Choosing among the T1 and T2′ conditions

Example 1: the metaphosphate ion, in the valence orbitals of 6-31G

The metaphosphate ion (O₃P⁻, SMILES O=P(=O)[O-], with its heavy atoms numbered from the left). Its nuclei are fixed at these points, in Å:
O1 0 0 1.482
P 0 0 0
O3 −1.283 0 −0.741
O4 1.283 0 −0.741
We keep 24 electrons in 16 localized RHF/6-31G valence orbitals, freeze 16 core electrons and leave out everything beyond the span of the intrinsic atomic orbitals (built on a minimal ANO-RCC basis). Filled in Hartree–Fock: 1 = sp(O1), 2 = px(O1), 3 = σ(O1–P), 4 = πy(O1–P), 5 = σ(P–O3), 6 = πy(P–O3), 7 = σ(P–O4), 8 = πy(P–O4), 9 = sp(O3), 10 = p(O3), 11 = sp(O4), 12 = p(O4). Empty: 13 = σ*(O1–P), 14 = py(O1) − py(P) + py(O3) + py(O4), 15 = σ*(P–O3), 16 = σ*(P–O4).

H is the Hamiltonian in these orbitals, defined by its integrals rounded to doubles, and E₀ is its lowest singlet energy, in this finite basis and not the continuum. Energies are in millihartree, measured from the Hartree–Fock energy, rounded to −565.11877 hartree. Hartree–Fock means the solution that our iterations reach, which need not be the lowest. Bounds are proved, rounding errors included, and other numbers are only computed. The bounds are rounded outwards, and the windows between them come from the printed numbers. A solve can stop short of its optimum, usually by under 0.1 millihartree, so two solves of the same program can differ slightly.

A lower bound L comes from a semidefinite program that writes H − L as a sum of squares, plus terms that vanish at this electron number and spin. The P, Q and G conditions supply the squares O†O in which O is a sum of terms a_p a_q (P), of terms a†_p a†_q (Q), or of terms a†_p a_q and a constant (G). The T2′ condition supplies (C + u)†(C + u) + (C + v)(C + v)†, whose three-body parts cancel. Here C is a sum of cubic terms a†_p a_q a_r, and u and v are sums of single annihilators. The T1 condition supplies C†C + CC† with C a sum of terms a_p a_q a_r. For a singlet, T1 and T2′ each split by the spin of C, into a doublet and a quartet part. The quartet part of T2′ has no u or v, so it is plain T2. The dual program minimizes the energy over one- and two-electron density matrices that give the vanishing terms a zero mean and no allowed square a negative one. No real state need have these relaxed density matrices. A square's mean is a quadratic form in its coefficients, so each condition says that this form's matrix has no negative eigenvalue. To write it, we normal-order the terms with respect to Hartree–Fock, and count distinct products of spin-orbital operators as orthonormal.

An upper bound comes from a trial state, for which we try two or more choices of orbitals and starting point, suggested by a rough solve with the whole T2′ doublet, and keep the most promising. Apart from the bound, we compute the state's second-order perturbation correction, from a random sample of its terms if there are too many to sum.

A selected-CI trial state of about 1 million determinants in natural orbitals gives E₀ ≤ −145.2, and second-order perturbation theory would lower its energy by less than 0.01. P, Q and G give E₀ ≥ −168.2, so the window between the bounds is 23.0 wide.

P, Q, G and the whole T2′ doublet give E₀ ≥ −146.6, a window of 1.4. All of T1 and the T2 quartet add less than 0.1 to that.

In full, the cubic conditions have 1360 rows (T1 doublet), 560 rows (T1 quartet), 4096 rows (T2′ doublet) and 1920 rows (T2 quartet), one for each independent cubic term. We now start again without them, and add only some at a time, chosen by where their three orbital indices lie. Each round tries several additions, and keeps the one that gains most per new row. We stop after nine rounds, or sooner if we have fewer than four additions to try, or if what is left to gain is under 3% of the rise from our first bound to the whole T2′ doublet's. The sets of orbitals are these.
set | what it holds | orbitals
occupied | the filled orbitals | 1–12
O3 | the orbitals that involve O3 | 5, 6, 9, 10, 14, 15
π | the π bonds and antibonds | 4, 6, 8
correlated | the orbitals whose occupation changes most in the trial state | 13–16

Before trying a change, we find the lowest and the fifth-lowest eigenvalue of the enlarged matrix at the present relaxed density matrices, in thousandths. A negative eigenvalue is a violation, and any above −0.05 is shown as 0.

For each cubic condition we consider all its rows, those with a repeated index, and those with at least one, two or three indices in each set. A round's candidates are the ones that would add at least 20 rows and at least 25% to our cubic rows, with only one of each size for each condition. If there are more than nine, we make a quick estimate of the lowest eigenvalue with each, and try the six with the lowest ratio of that to √(new rows), and three others at random.

Round 1. We try 9 of the 51 candidates.
addition | new rows | lowest eigenvalue | fifth
(a) T1 quartet, at least one index in the occupied set | 556 | −1.0 | −0.8
(b) T1 quartet, at least two indices in the O3 set | 170 | 0 | 0
(c) T2′ doublet, at least one index in the occupied set | 4032 | −12.4 | −8.8
(d) T2′ doublet, at least one index in the O3 set | 3096 | −12.8 | −7.6
(e) T2′ doublet, all three indices in the correlated set | 64 | 0 | 0
(f) T2′ doublet, at least two indices in the correlated set | 640 | −7.4 | −2.5
(g) T2′ doublet, at least one index in the correlated set | 2368 | −15.5 | −8.9
(h) T2′ doublet, a repeated index | 736 | −5.4 | −2.5
(i) T2′ doublet, in full | 4096 | −16.2 | −10.4
Gains (here and below, from the unrounded bounds), largest first: (i) 21.5, (c) 20.7, (g) 19.8, (d) 12.7, (f) 5.6, (h) 2.8, (a) 0.10, (b) 0.00, (e) 0.00.
We add (f), which gives E₀ ≥ −162.6, a window of 17.4.

Round 2, with 640 rows of T2′ doublet. We try 9 of the 37 candidates.
addition | new rows | lowest eigenvalue | fifth
(a) T1 doublet, at least one index in the occupied set | 1340 | −3.1 | −2.6
(b) T1 doublet, at least one index in the O3 set | 1030 | −3.0 | −2.0
(c) T2′ doublet, at least one index in the correlated set | 1728 | −9.1 | −4.9
(d) T2′ doublet, in full | 3456 | −10.1 | −5.8
(e) T2′ doublet, all three indices in the O3 set | 160 | −1.7 | −0.5
(f) T2′ doublet, at least one index in the O3 set | 2560 | −8.2 | −5.0
(g) T2′ doublet, at least one index in the π set | 1755 | −5.7 | −4.1
(h) T2′ doublet, a repeated index | 552 | −4.2 | −2.6
(i) T2 quartet, at least one index in the π set | 906 | −1.1 | −0.9
Gains, largest first: (d) 15.9, (c) 14.2, (f) 11.1, (g) 7.4, (h) 6.7, (e) 1.4, (a) 0.94, (b) 0.42, (i) 0.33.
We add (h), which gives E₀ ≥ −155.8, a window of 10.6.

Round 3, with 1192 rows of T2′ doublet. We try 9 of the 27 candidates.
addition | new rows | lowest eigenvalue | fifth
(a) T1 doublet, at least two indices in the occupied set | 1148 | 0 | 0
(b) T1 doublet, at least one index in the O3 set | 1030 | −2.1 | −0.7
(c) T1 doublet, at least one index in the π set | 632 | −1.3 | 0
(d) T1 quartet, at least one index in the occupied set | 556 | 0 | 0
(e) T2′ doublet, in full | 2904 | −5.6 | −3.3
(f) T2′ doublet, at least two indices in the O3 set | 840 | −2.1 | −1.3
(g) T2′ doublet, at least one index in the O3 set | 2232 | −4.8 | −2.4
(h) T2′ doublet, at least one index in the π set | 1536 | −3.9 | −2.7
(i) T2′ doublet, at least one index in the correlated set | 1584 | −4.6 | −3.1
Gains, largest first: (e) 9.2, (i) 8.6, (g) 7.2, (h) 5.3, (f) 3.5, (b) 0.18, (c) 0.04, (a) 0.00, (d) 0.00.
We add (i), which gives E₀ ≥ −147.2, a window of 2.0.

Example 2: the metaphosphate ion with its P–O4 bond stretched to 3.80 Å, in the valence orbitals of 6-31G

The definitions and methods carry over from above, with every symbol now referring to this example.

The metaphosphate ion (O₃P⁻, SMILES O=P(=O)[O-], with its heavy atoms numbered from the left), with its P–O4 bond stretched from 1.48 to 3.80 Å. Its nuclei are fixed at these points, in Å:
O1 0 1.283 −1.216
P 0 0 −0.476
O3 0 −1.283 −1.216
O4 0 0 3.324
We keep 24 electrons in 16 localized RHF/6-31G valence orbitals, freeze 16 core electrons and leave out everything beyond the span of the intrinsic atomic orbitals (built on a minimal ANO-RCC basis). Filled in Hartree–Fock: 1 = sp(O1), 2 = p(O1), 3 = σ(O1–P), 4 = πx(O1–P), 5 = sp(P), 6 = σ(P–O3), 7 = πx(P–O3), 8 = sp(O3), 9 = p(O3), 10 = s(O4), 11 = px(O4), 12 = py(O4). Empty: 13 = σ*(O1–P), 14 = πx*(O1–P–O3), 15 = σ*(P–O3), 16 = pz(O4).

Energies are in millihartree, measured from the Hartree–Fock energy, rounded to −564.96879 hartree.

A selected-CI trial state of about 200,000 determinants in natural orbitals gives E₀ ≤ −148.0, and second-order perturbation theory would lower its energy by less than 0.01. P, Q and G give E₀ ≥ −209.7, so the window between the bounds is 61.7 wide.

P, Q, G and the whole T2′ doublet give E₀ ≥ −181.7, a window of 33.7. With all of T1 and the T2 quartet as well, E₀ ≥ −179.3, a window of 31.3.

In full, the cubic conditions have 1360 rows (T1 doublet), 560 rows (T1 quartet), 4096 rows (T2′ doublet) and 1920 rows (T2 quartet), one for each independent cubic term. The sets of orbitals are these.
set | what it holds | orbitals
occupied | the filled orbitals | 1–12
empty | the empty orbitals | 13–16
π | the π bonds and antibonds | 4, 7, 14
correlated | the orbitals whose occupation changes most in the trial state | 11, 12, 16

Round 1. We try 9 of the 39 candidates.
addition | new rows | lowest eigenvalue | fifth
(a) T1 doublet, at least two indices in the empty set | 212 | −2.2 | 0
(b) T2′ doublet, at least two indices in the empty set | 640 | −24.3 | −11.5
(c) T2′ doublet, at least one index in the empty set | 2368 | −44.0 | −18.5
(d) T2′ doublet, all three indices in the correlated set | 27 | 0 | 0
(e) T2′ doublet, at least two indices in the correlated set | 378 | −5.4 | −0.8
(f) T2′ doublet, a repeated index | 736 | −20.4 | −8.3
(g) T2′ doublet, in full | 4096 | −48.0 | −23.6
(h) T2 quartet, at least two indices in the empty set | 288 | −13.5 | −7.3
(i) T2 quartet, at least two indices in the correlated set | 165 | −19.7 | −2.2
Gains (here and below, from the unrounded bounds), largest first: (g) 28.0, (c) 21.4, (b) 5.9, (f) 5.3, (h) 0.52, (i) 0.03, (a) 0.00, (d) 0.00, (e) 0.00.
We add (b), which gives E₀ ≥ −203.8, a window of 55.8.

Round 2, with 640 rows of T2′ doublet. We try 9 of the 28 candidates.
addition | new rows | lowest eigenvalue | fifth
(a) T1 doublet, all three indices in the occupied set | 572 | 0 | 0
(b) T1 doublet, in full | 1360 | −13.3 | −8.3
(c) T2′ doublet, in full | 3456 | −24.0 | −15.5
(d) T2 quartet, at least one index in the occupied set | 1896 | −22.6 | −7.3
(e) T2 quartet, at least two indices in the empty set | 288 | −11.1 | −0.6
(f) T2 quartet, at least one index in the empty set | 1128 | −19.6 | −9.4
(g) T2 quartet, at least two indices in the correlated set | 165 | −22.1 | 0
(h) T2 quartet, at least one index in the correlated set | 906 | −22.5 | −9.2
(i) T2 quartet, in full | 1920 | −22.6 | −10.8
Gains, largest first: (c) 22.1, (b) 5.7, (i) 3.6, (d) 3.2, (f) 1.3, (h) 0.55, (g) 0.02, (e) 0.01, (a) 0.00.
We add (c), which gives E₀ ≥ −181.7, a window of 33.7.

Round 3, with 4096 rows of T2′ doublet.
addition | new rows | lowest eigenvalue | fifth
(a) T1 doublet, at least two indices in the occupied set | 1148 | −6.7 | −1.5
(b) T1 doublet, at least one index in the occupied set | 1340 | −8.9 | −2.5
(c) T1 doublet, in full | 1360 | −9.6 | −2.7
(d) T2 quartet, at least two indices in the occupied set | 1632 | −7.6 | 0
(e) T2 quartet, at least one index in the occupied set | 1896 | −8.8 | −1.0
(f) T2 quartet, at least one index in the empty set | 1128 | −8.3 | −2.2
(g) T2 quartet, in full | 1920 | −8.8 | −2.3
Gains, largest first: (c) 2.3, (b) 2.1, (a) 1.3, (g) 0.17, (f) 0.13, (e) 0.07, (d) 0.01.
We add (c), which gives E₀ ≥ −179.4, a window of 31.4.

Example 3: phosphine oxide with its P–H5 bond stretched to 2.20 Å, in 6-31G

The definitions and methods carry over from above, with every symbol now referring to this example.

Phosphine oxide (H₃OP, SMILES O=[PH3]), with its P–H5 bond stretched from 1.39 to 2.20 Å. Its nuclei are fixed at these points, in Å:
O −0.002 1.088 0
P 0.038 −0.364 0
H3 0.682 −0.939 1.086
H4 0.682 −0.939 −1.086
H5 −1.924 −1.358 0
We keep 14 electrons in 22 localized RHF/6-31G orbitals, and freeze 12 core electrons. Filled in Hartree–Fock: 1 = sp(O), 2 = pz(O), 3 = p(O), 4 = σ(O–P), 5 = σ(P–H3), 6 = σ(P–H4), 7 = σ(P–H5). Empty: 8 = σ*(O–P), 9 = σ*(O–P–H5), 10 = σ*(P–H3), 11 = σ*(P–H4). Outer (empty, and beyond the valence shells): 12–15 = s, px, py, pz on O; 16–19 = s, px, py, pz on P; 20 = s on H3; 21 = s on H4; 22 = s on H5.

Energies are in millihartree, measured from the Hartree–Fock energy, rounded to −417.04547 hartree.

A selected-CI trial state of about 1.9 million determinants in natural orbitals gives E₀ ≤ −249.5, and second-order perturbation theory would lower its energy by 0.88. P, Q and G give E₀ ≥ −313.7, so the window between the bounds is 64.2 wide.

P, Q, G and the whole T2′ doublet give E₀ ≥ −252.7, a window of 3.2. All of T1 and the T2 quartet add less than 0.1 to that.

In full, the cubic conditions have 3542 rows (T1 doublet), 1540 rows (T1 quartet), 10648 rows (T2′ doublet) and 5082 rows (T2 quartet), one for each independent cubic term. The sets of orbitals are these.
set | what it holds | orbitals
occupied | the filled orbitals | 1–7
empty | the empty orbitals | 8–22
valence | the valence orbitals | 1–11
correlated | the orbitals whose occupation changes most in the trial state | 2, 3, 7, 9–11

Round 1. We try 9 of the 55 candidates.
addition | new rows | lowest eigenvalue | fifth
(a) T1 doublet, all three indices in the valence set | 440 | −11.8 | −9.7
(b) T1 quartet, at least one index in the empty set | 1505 | −6.2 | −4.8
(c) T2′ doublet, at least two indices in the occupied set | 2548 | −23.9 | −15.8
(d) T2′ doublet, at least one index in the occupied set | 7273 | −36.4 | −27.2
(e) T2′ doublet, all three indices in the valence set | 1331 | −24.6 | −21.5
(f) T2′ doublet, at least two indices in the valence set | 5324 | −34.5 | −28.7
(g) T2′ doublet, at least two indices in the correlated set | 1944 | −20.0 | −14.9
(h) T2′ doublet, a repeated index | 1408 | −14.0 | −7.8
(i) T2 quartet, at least one index in the correlated set | 3162 | −11.7 | −10.1
Gains (here and below, from the unrounded bounds), largest first: (d) 58.2, (f) 53.0, (c) 31.2, (e) 18.4, (i) 14.8, (g) 10.9, (h) 7.2, (b) 5.5, (a) 4.5.
We add (e), which gives E₀ ≥ −295.4, a window of 45.9.

Round 2, with 1331 rows of T2′ doublet. We try 9 of the 43 candidates.
addition | new rows | lowest eigenvalue | fifth
(a) T1 doublet, at least two indices in the empty set | 2695 | −1.5 | −1.2
(b) T1 quartet, at least one index in the occupied set | 1085 | −1.8 | −1.5
(c) T2′ doublet, at least two indices in the occupied set | 1617 | −7.8 | −5.3
(d) T2′ doublet, at least one index in the occupied set | 6006 | −15.9 | −10.7
(e) T2′ doublet, at least two indices in the empty set | 7700 | −16.1 | −10.0
(f) T2′ doublet, at least two indices in the valence set | 3993 | −12.0 | −8.5
(g) T2′ doublet, at least one index in the valence set | 7986 | −16.8 | −12.3
(h) T2′ doublet, at least two indices in the correlated set | 1188 | −6.0 | −3.5
(i) T2′ doublet, at least one index in the correlated set | 5346 | −13.8 | −8.8
Gains, largest first: (g) 42.5, (d) 40.5, (f) 34.6, (e) 34.4, (i) 29.4, (c) 20.7, (h) 7.9, (b) 1.2, (a) 0.41.
We add (c), which gives E₀ ≥ −274.6, a window of 25.1.

Round 3, with 2948 rows of T2′ doublet. We try 9 of the 34 candidates.
addition | new rows | lowest eigenvalue | fifth
(a) T1 doublet, at least one index in the correlated set | 2182 | −2.2 | −1.7
(b) T1 quartet, at least one index in the empty set | 1505 | −1.9 | −1.2
(c) T1 quartet, in full | 1540 | −2.0 | −1.3
(d) T2′ doublet, at least one index in the occupied set | 4389 | −7.7 | −4.1
(e) T2′ doublet, in full | 7700 | −9.2 | −5.6
(f) T2′ doublet, at least two indices in the valence set | 2376 | −5.8 | −3.6
(g) T2′ doublet, at least one index in the valence set | 6369 | −9.2 | −5.4
(h) T2′ doublet, at least two indices in the correlated set | 891 | −3.2 | −1.8
(i) T2′ doublet, at least one index in the correlated set | 4257 | −7.9 | −4.1
Gains, largest first: (e) 21.9, (g) 21.7, (d) 19.8, (i) 16.4, (f) 13.9, (h) 5.0, (a) 1.1, (c) 0.89, (b) 0.76.
We add (f), which gives E₀ ≥ −260.8, a window of 11.3.

Round 4, with 5324 rows of T2′ doublet. We try 9 of the 23 candidates.
addition | new rows | lowest eigenvalue | fifth
(a) T1 doublet, at least one index in the empty set | 3430 | −1.4 | −1.0
(b) T1 doublet, at least two indices in the valence set | 1771 | −0.8 | −0.4
(c) T1 doublet, at least one index in the valence set | 3102 | −1.4 | −0.9
(d) T2′ doublet, at least one index in the occupied set | 2541 | −2.7 | −1.3
(e) T2′ doublet, all three indices in the empty set | 2783 | −1.5 | −0.8
(f) T2′ doublet, in full | 5324 | −3.1 | −1.7
(g) T2′ doublet, at least one index in the valence set | 3993 | −2.8 | −1.7
(h) T2′ doublet, at least one index in the correlated set | 2178 | −2.4 | −1.3
(i) T2 quartet, at least one index in the occupied set | 3507 | −0.3 | −0.1
Gains, largest first: (f) 8.0, (g) 7.9, (d) 6.9, (h) 4.5, (e) 2.8, (a) 0.95, (c) 0.75, (b) 0.17, (i) 0.01.
We add (d), which gives E₀ ≥ −253.8, a window of 4.3.

Example 4: VO₃⁻ with its V–O4 bond stretched to 3.40 Å (singlet), in the valence orbitals of 6-31G

The definitions and methods carry over from above, with every symbol now referring to this example.

VO₃⁻, trigonal planar at the metal, with its V–O4 bond stretched from 1.64 to 3.40 Å. Its nuclei are fixed at these points, in Å:
V 0 0 0.3
O2 0 −1.42 1.12
O3 0 1.42 1.12
O4 0 0 −3.1
We keep 24 electrons in 18 localized RHF/6-31G valence orbitals, freeze 24 core electrons and leave out everything beyond the span of the intrinsic atomic orbitals (built on a minimal ANO-RCC basis, with no 4p shell on V). Filled in Hartree–Fock: 1 = dxz(V), 2 = σ(V–O2), 3 = σ(V–O3), 4 = sp(O2), 5 = p(O2), 6 = px(O2), 7 = sp(O3), 8 = p(O3), 9 = px(O3), 10 = s(O4), 11 = pz(O4), 12 = py(O4). Empty: 13 = s(V), 14 = dxy(V), 15 = d(V), 16 = sd(V), 17 = σ*(O2–V–O3), 18 = px(O4).

Energies are in millihartree, measured from the Hartree–Fock energy, rounded to −1167.02907 hartree.

A selected-CI trial state of about 1 million determinants in natural orbitals gives E₀ ≤ −300.1, and second-order perturbation theory would lower its energy by 0.34. P, Q and G give E₀ ≥ −397.7, so the window between the bounds is 97.6 wide.

P, Q, G and the whole T2′ doublet give E₀ ≥ −352.8, a window of 52.7. With all of T1 and the T2 quartet as well, E₀ ≥ −352.4, a window of 52.3.

In full, the cubic conditions have 1938 rows (T1 doublet), 816 rows (T1 quartet), 5832 rows (T2′ doublet) and 2754 rows (T2 quartet), one for each independent cubic term. The sets of orbitals are these.
set | what it holds | orbitals
occupied | the filled orbitals | 1–12
O3 | the orbitals that involve O3 | 3, 7–9, 17
empty | the empty orbitals | 13–18
correlated | the orbitals whose occupation changes most in the trial state | 1, 12, 13, 15, 16, 18

Round 1. We try 9 of the 42 candidates.
addition | new rows | lowest eigenvalue | fifth
(a) T1 doublet, at least two indices in the correlated set | 502 | −29.8 | −11.0
(b) T1 doublet, at least one index in the correlated set | 1366 | −35.7 | −18.5
(c) T1 doublet, a repeated index | 306 | −4.9 | −1.6
(d) T2′ doublet, at least one index in the occupied set | 5616 | −85.8 | −57.9
(e) T2′ doublet, at least one index in the O3 set | 3635 | −37.2 | −27.4
(f) T2′ doublet, at least two indices in the correlated set | 1512 | −61.2 | −27.3
(g) T2′ doublet, at least one index in the correlated set | 4104 | −94.4 | −49.7
(h) T2′ doublet, a repeated index | 936 | −32.4 | −14.1
(i) T2′ doublet, in full | 5832 | −100.1 | −65.7
Gains (here and below, from the unrounded bounds), largest first: (i) 44.8, (d) 39.1, (g) 27.1, (e) 21.3, (h) 7.9, (b) 6.3, (f) 4.5, (a) 0.64, (c) 0.06.
We add (h), which gives E₀ ≥ −389.8, a window of 89.7.

Round 2, with 936 rows of T2′ doublet. We try 9 of the 31 candidates.
addition | new rows | lowest eigenvalue | fifth
(a) T1 doublet, at least one index in the O3 set | 1210 | −13.5 | −9.7
(b) T1 doublet, a repeated index | 306 | −3.3 | 0
(c) T2′ doublet, at least two indices in the occupied set | 3696 | −47.9 | −32.2
(d) T2′ doublet, at least one index in the occupied set | 4776 | −67.2 | −49.5
(e) T2′ doublet, at least one index in the O3 set | 3180 | −45.3 | −28.4
(f) T2′ doublet, at least two indices in the correlated set | 1200 | −50.0 | −32.9
(g) T2′ doublet, at least one index in the correlated set | 3576 | −65.9 | −54.1
(h) T2′ doublet, in full | 4896 | −69.4 | −56.7
(i) T2 quartet, at least two indices in the O3 set | 505 | −0.3 | 0
Gains, largest first: (h) 36.9, (d) 35.4, (g) 27.9, (e) 24.3, (c) 19.0, (f) 11.1, (a) 3.2, (b) 0.11, (i) 0.00.
We add (f), which gives E₀ ≥ −378.7, a window of 78.6.

Round 3, with 2136 rows of T2′ doublet. We try 9 of the 26 candidates.
addition | new rows | lowest eigenvalue | fifth
(a) T1 quartet, at least two indices in the occupied set | 616 | −0.5 | 0
(b) T2′ doublet, at least one index in the occupied set | 3672 | −38.0 | −24.8
(c) T2′ doublet, at least one index in the O3 set | 2730 | −29.8 | −20.4
(d) T2′ doublet, at least two indices in the empty set | 576 | −16.3 | −13.4
(e) T2′ doublet, at least one index in the empty set | 2436 | −34.5 | −22.0
(f) T2′ doublet, at least one index in the correlated set | 2376 | −27.4 | −16.6
(g) T2′ doublet, in full | 3696 | −38.0 | −24.8
(h) T2 quartet, at least one index in the occupied set | 2664 | −7.3 | −5.5
(i) T2 quartet, at least two indices in the correlated set | 702 | 0 | 0
Gains, largest first: (g) 25.9, (b) 25.8, (e) 24.7, (c) 20.4, (f) 16.8, (d) 15.0, (h) 2.9, (a) 0.03, (i) 0.03.
We add (d), which gives E₀ ≥ −363.7, a window of 63.6.

Round 4, with 2712 rows of T2′ doublet. We try 9 of the 19 candidates.
addition | new rows | lowest eigenvalue | fifth
(a) T1 doublet, at least one index in the O3 set | 1210 | −6.0 | −2.7
(b) T1 doublet, in full | 1938 | −6.9 | −5.6
(c) T2′ doublet, all three indices in the occupied set | 1260 | −6.3 | −3.8
(d) T2′ doublet, in full | 3120 | −18.1 | −9.8
(e) T2′ doublet, at least two indices in the O3 set | 720 | −7.8 | −3.6
(f) T2′ doublet, at least one index in the O3 set | 2298 | −14.3 | −8.1
(g) T2′ doublet, at least one index in the correlated set | 1860 | −13.8 | −6.7
(h) T2 quartet, at least one index in the O3 set | 1740 | −0.7 | −0.1
(i) T2 quartet, at least one index in the correlated set | 1962 | −0.5 | 0
Gains, largest first: (d) 10.9, (f) 8.1, (g) 6.4, (e) 4.6, (c) 2.8, (b) 0.88, (a) 0.28, (h) 0.04, (i) 0.03.
We add (e), which gives E₀ ≥ −359.1, a window of 59.0.

Round 5, with 3432 rows of T2′ doublet. We try 9 of the 15 candidates.
addition | new rows | lowest eigenvalue | fifth
(a) T1 doublet, at least one index in the occupied set | 1868 | −5.7 | −4.2
(b) T1 doublet, at least one index in the correlated set | 1366 | −5.4 | −3.3
(c) T2′ doublet, all three indices in the occupied set | 948 | −4.6 | −3.0
(d) T2′ doublet, in full | 2400 | −11.6 | −7.0
(e) T2′ doublet, at least one index in the O3 set | 1578 | −8.0 | −4.1
(f) T2′ doublet, at least one index in the empty set | 1452 | −8.2 | −5.3
(g) T2′ doublet, at least one index in the correlated set | 1596 | −9.1 | −5.6
(h) T2 quartet, at least one index in the O3 set | 1740 | 0 | 0
(i) T2 quartet, in full | 2754 | −1.7 | −0.4
Gains, largest first: (d) 6.2, (f) 5.5, (g) 4.0, (e) 3.5, (c) 1.4, (a) 0.49, (b) 0.25, (h) 0.02, (i) 0.02.
We add (f), which gives E₀ ≥ −353.5, a window of 53.4.